Quantum bond vibrations in a C₁₈H₁₂ skeleton with two five-membered rings and two seven-membered rings

In a Su–Schrieffer–Heeger model without Coulomb terms, 18 π electrons in all, each of spin ½, move on 18 carbon atoms, bonded along 1–2–3–4–5–1, 2–8–7–6–3, 6–13–12–11–10–9–7, 11–18–17–16–15–14–12. The one-electron matrix h has −t on each of the 21 bonds, and each t is the coordinate of its own untruncated oscillator, with the potential (t − 1)²/κ and the quantum ω. In units of an unstrained bond's hopping, κ = 0.8 and ω = 0.1. Enclose the ground energy E, counted from the free oscillators' zero-point energy.

Bounds are rounded outwards (lower ones down, upper ones up), and both terms of a bond's energy are rounded so as to lower it. The tables' gaps come from the printed numbers.

At t = 1, det(x + h) = x¹⁸ − 21x¹⁶ + 180x¹⁴ − 4x¹³ − 815x¹² + 48x¹¹ + 2105x¹⁰ − 208x⁹ − 3116x⁸ + 400x⁷ + 2516x⁶ − 334x⁵ − 989x⁴ + 102x³ + 145x² − 4x − 5. The occupied Hückel levels are −2.501, −2.187, −1.732, −1.508, −1.430, −1.126, −0.942, −0.545, −0.220, which before rounding give −24.381. A Lewis structure that doubles 1–5, 2–8, 3–4, 6–7, 9–10, 11–18, 12–13, 14–15, 16–17, at t = 1.8, gives E ≤ −9·2.8 = −25.2.

At any geometry the electrons' energy is at least −tr|X|, with X = h − μ, and tr|X| ≤ tr(A + XA⁻¹X)/2 for every matrix A > 0. That is quadratic in the t's, so H lies above a set of softened harmonic oscillators. For μ = 0 and a diagonal A, each atom adds −A/2. A bond gains −ct², with c the mean of 1/A on its two atoms, and its ground energy is −c/(1 − κc) + (ω/2)(√(1 − κc) − 1).
A = 2.3, as in McClelland's bound, gives E ≥ −18·1.15 − 21(0.6667 + 0.0097) = −34.9044. Better, take A = 2.2 on the twelve atoms with two bonds and 2.6 on the six atoms with three bonds:
seven bonds of type 2–2: c = 5/11, 1 − κc = 7/11, energy −0.7143 − 0.0102
ten bonds of type 2–3: c = 60/143, 1 − κc = 95/143, energy −0.6316 − 0.0093
four bonds of type 3–3: c = 5/13, 1 − κc = 9/13, energy −0.5556 − 0.0084
So E ≥ −(12·2.2 + 6·2.6)/2 − 7·0.7245 − 10·0.6409 − 4·0.564 = −34.7365.

From above, relaxing the bonds to t = 1 + κp, with p the bond order, moves the levels to −3.59, −3.19, −2.58, −2.27, −2.09, −1.71, −1.38, −0.80, −0.44, at an elastic cost of 5.876. From the unrounded levels, that determinant gives E ≤ −30.210, and mixing in states with one phonon and one electron–hole pair gives E ≤ −30.291 (40 ms). The unrounded levels' HOMO–LUMO gap goes from 0.443 to 0.850. The tables give upper minus lower bound relative to the upper bound's gain over Hückel, here 5.910. The choice A = |X|, with μ at the Fermi level, makes the inequality exact at one geometry. At the relaxed one its diagonal is 1.86, 2.23, 2.19, 1.87, 1.98, 2.20, 2.23, 1.81, 1.92, 1.93, 2.20, 2.22, 1.86, 1.87, 1.97, 1.90, 1.96, 1.88. The first two rows are worked above, and each later bound is a separate certificate with a full matrix A.
A | E ≥ | gap
a number | −34.9044 | 78%
by number of bonds | −34.7365 | 75%
|X| with every t ≈ 1.46 | no bound: the oscillators are unstable | undefined
|X| at the relaxed geometry | −30.639 | 5.9%
optimized (40 ms) | −30.613 | 5.4%

At the relaxed geometry the comparison potential touches the true one and is convex, so for classical nuclei that geometry is the global minimum (to 10⁻⁶ in energy). The optimized A leaves frequencies of 0.40 to 0.83 times ω. Against the determinant it loses 0.403, 4.9% of that in the potential's minimum and 95.1% in zero-point energy, while the phonon admixture gains 0.081. Uncertified:
bonds | Hückel p | relaxed t | mean t in the lower bound
1–2 | 0.57 | 1.47 | 1.45
1–5, 14–15 | 0.65 | 1.52 | 1.53
2–3 | 0.51 | 1.42 | 1.40
2–8 | 0.51 | 1.36 | 1.39
3–4 | 0.58 | 1.47 | 1.47
3–6 | 0.47 | 1.34 | 1.34
4–5 | 0.65 | 1.52 | 1.50
6–7 | 0.38 | 1.26 | 1.28
6–13 | 0.70 | 1.61 | 1.57
7–8 | 0.67 | 1.60 | 1.56
7–9 | 0.52 | 1.36 | 1.38
9–10 | 0.73 | 1.64 | 1.61
10–11 | 0.52 | 1.37 | 1.38
11–12 | 0.49 | 1.41 | 1.39
11–18 | 0.56 | 1.47 | 1.46
12–13 | 0.51 | 1.37 | 1.39
12–14 | 0.58 | 1.47 | 1.45
15–16 | 0.64 | 1.51 | 1.50
16–17 | 0.62 | 1.50 | 1.50
17–18 | 0.67 | 1.53 | 1.53

one change | range of relaxed t | E ≥, relaxed A | E ≥, optimized A | E ≤ | gap
ω = 0.03 | as above | −30.339 | −30.336 | −30.235 | 1.7%
ω = 0.3 | as above | −31.494 | −31.327 | −30.427 | 15%
ω = 0.5 | as above | −32.350 | −31.973 | −30.540 | 23%
ω = 1 | as above | −34.489 | −33.422 | −30.762 | 42%
κ = 0.1 | 1.04 to 1.07 | −25.169 | −25.169 | −25.120 | 6.6%
κ = 0.2 | 1.07 to 1.15 | −25.954 | −25.951 | −25.858 | 6.3%
κ = 0.3 | 1.11 to 1.23 | −26.736 | −26.732 | −26.596 | 6.1%
κ = 1.2 | 1.36 to 2.00 | unstable | −33.728 | −33.264 | 5.2%
κ = 1.5 | 1.42 to 2.29 | unstable | −36.102 | −35.509 | 5.3%